Onsager's lower bound for Rn⁴³⁺

Rn⁴³⁺ (technetium-like radon) has 43 electrons and a fixed nucleus, with H = Σᵢ(−½∇ᵢ² − 86/rᵢ) + W (continuum, nonrelativistic, atomic units), where W sums 1/rᵢⱼ over 903 pairs. Bound its lowest energy E by replacing W with a one-electron potential.

Bounds are rounded outwards (lower ones down, upper ones up). Gaps and percentages come from the printed numbers.

The Hartree–Fock determinant [Kr] 4d⁷ ⁴F gives E ≤ −20684. Its repulsion, 4443, is a spherical Hartree energy of 4752 less X = 309 for exchange and self-interaction. Dropping W leaves hydrogenic shells with 2, 8, 18 and 15 electrons, so E ≥ −86²(2/2 + 8/8 + 18/18 + 15/32) ≥ −25655.

Smear each electron into a unit cloud ∝ exp(−|x − xᵢ|²/s²). By Newton's theorem two clouds repel by at most 1/rᵢⱼ, and the 43 clouds minus any screening charge σ have positive Coulomb energy, a square that we drop. If σ is a sum of Gaussians with charges q and radii a,

W ≥ Σᵢu(rᵢ) − D,  u(r) = Σq erf(r/√(a² + s²))/r − 1/(√(2π)s),  D = ΣΣqq′/√(π(a² + a′²)).

The electrons are now independent, so E is at least the sum of the 43 lowest levels of −½∇² − 86/r + u, less D. One Gaussian, with q = 37.1, a = 0.13 and s = 0.041, makes u = 37.1 erf(r/√0.018581)/r − 1/(0.041√(2π)) and D = 37.1²/(0.13√(2π)) ≤ 4223.91. Sturm counts bound the levels from below, per electron: 1s² −3402.83, 2s² −655.05, 2p⁶ −647.60, 3s² −215.54, 3p⁶ −207.21, 3d¹⁰ −187.95, 4s² −110.48, 4p⁶ −106.66, 4d⁷ −98.66, so E ≥ −17106.74 − 4223.91 ≥ −21331.

Mean radii run from 0.018 to 0.36, so let each electron take, at each r, the allowed s that makes u largest. Each row refits the parameters (the first four rows start from the later ones), and its gap is measured from −20684.

Gaussians in σ | total charge | allowed widths | E ≥ | gap | gap/X | seconds
1 | 37.1 | 0.041 | −21331 | 647 | 2.09 | 0.5
4 | 43.2 | 0.036 | −21191 | 507 | 1.64 | 0.4
4 | 43.1 | 0.023, 0.064 | −21052 | 368 | 1.19 | 0.5
4 | 43.03 | 0.019, 0.042, 0.099 | −21013 | 329 | 1.06 | 0.6
1 | 36 | all | −21199 | 515 | 1.67 | 0.3
2 | 41.5 | all | −20999 | 315 | 1.02 | 0.3
3 | 42.9 | all | −20978 | 294 | 0.951 | 0.9
4 | 42.9 | all | −20976 | 292 | 0.945 | 1

Of the first row's gap, more Gaussians alone remove 22%, free widths alone 20%, and both 55%.

With the single width 0.036, (q, a) = (1.4, 0.036), (4.4, 0.053), (16.3, 0.11), (21.1, 0.29) gives D ≤ 4457.89 and, per electron, the lower bounds 1s² −3365.73, 2s² −641.84, 2p⁶ −629.15, 3s² −213.39, 3p⁶ −205.13, 3d¹⁰ −186.83, 4s² −101.43, 4p⁶ −97.55, 4d⁷ −89.75, so E ≥ −16732.31 − 4457.89 ≥ −21191.

The last row's (q, a) = (1.7, 0.017), (5.7, 0.047), (16.2, 0.12), (19.3, 0.3) gives D ≤ 4618.97 (the unrounded sum of self-energies near 67.8, 276, 872, 495 and cross terms near 219, 256, 123, 808, 409, 1092). At a few radii, with one term for each Gaussian and the smeared electron's self-energy last, adding the terms as rounded:

r | best s | u(r) | screened charge 86 − ru
0.01 | 0.012 | 86 + 131 + 151 + 73 − 33 = 408 | 81.9
0.02 | 0.014 | 68 + 124 + 150 + 72 − 28 = 386 | 78.3
0.05 | 0.023 | 33.5 + 93.9 + 141.7 + 71.7 − 17.3 = 323.5 | 69.8
0.1 | 0.038 | 17.0 + 55.9 + 119.7 + 69.5 − 10.5 = 251.6 | 60.8
0.2 | 0.066 | 8.5 + 28.5 + 77.8 + 62.0 − 6.0 = 170.8 | 51.8
0.5 | 0.18 | 3.40 + 11.40 + 32.36 + 36.93 − 2.22 = 81.87 | 45.1
1 | 0.42 | 1.70 + 5.70 + 16.18 + 19.18 − 0.95 = 41.81 | 44.2

Its lowest levels, beside those of the bare nucleus:

subshell | electrons | −86²/2n² | level ≥ | running sum
1s | 2 | −3698 | −3307.45 | −6614.90
2s | 2 | −925 | −630.70 | −7876.30
2p | 6 | −925 | −612.80 | −11553.10
3s | 2 | −411 | −209.52 | −11972.14
3p | 6 | −411 | −200.90 | −13177.54
3d | 10 | −411 | −184.63 | −15023.84
4s | 2 | −231 | −95.64 | −15215.12
4p | 6 | −231 | −91.68 | −15765.20
4d | 7 | −231 | −84.45 | −16356.35

So E ≥ −16356.35 − 4618.97 ≥ −20976, and the gap of 292 is 1.4% of the upper bound's size and 6.6% of the repulsion. Deleting each Gaussian in turn, without refitting, costs 61, 306, 970 and 511.

Evaluating each step in the determinant splits the gap (uncertified):

source | first row | last row
smearing | 290.7 | 128.2
square: clouds about their spherical mean | 216.6 | 161.0
square: that mean minus σ | 127.3 | 0.5
the rest: orbital relaxation, mesh and rounding | 12.4 | 2.3

The hole energy, u minus the potential of σ, stands in for exchange. Per electron:

orbital | ⟨r⟩ | s there | exchange | hole energy | ratio
1s | 0.018 | 0.014 | −30.2 | −46.2 | 1.5
2s | 0.074 | 0.030 | −12.5 | −21.8 | 1.7
2p | 0.062 | 0.027 | −12.5 | −24.2 | 1.9
3s | 0.18 | 0.060 | −6.15 | −11.2 | 1.8
3p | 0.17 | 0.057 | −6.01 | −11.9 | 2.0
3d | 0.15 | 0.051 | −5.83 | −12.6 | 2.2
4s | 0.36 | 0.12 | −3.09 | −5.88 | 1.9
4p | 0.36 | 0.12 | −2.87 | −6.02 | 2.1
4d | 0.35 | 0.12 | −2.68 | −6.13 | 2.3

Summed over the determinant's electrons, hole energies overshoot exchange by 32, 89, 113 and 49 in shells n = 1, 2, 3 and 4. The gap is 3.5 times the 4d orbital's binding energy, 82.4, far too coarse for ionization energies.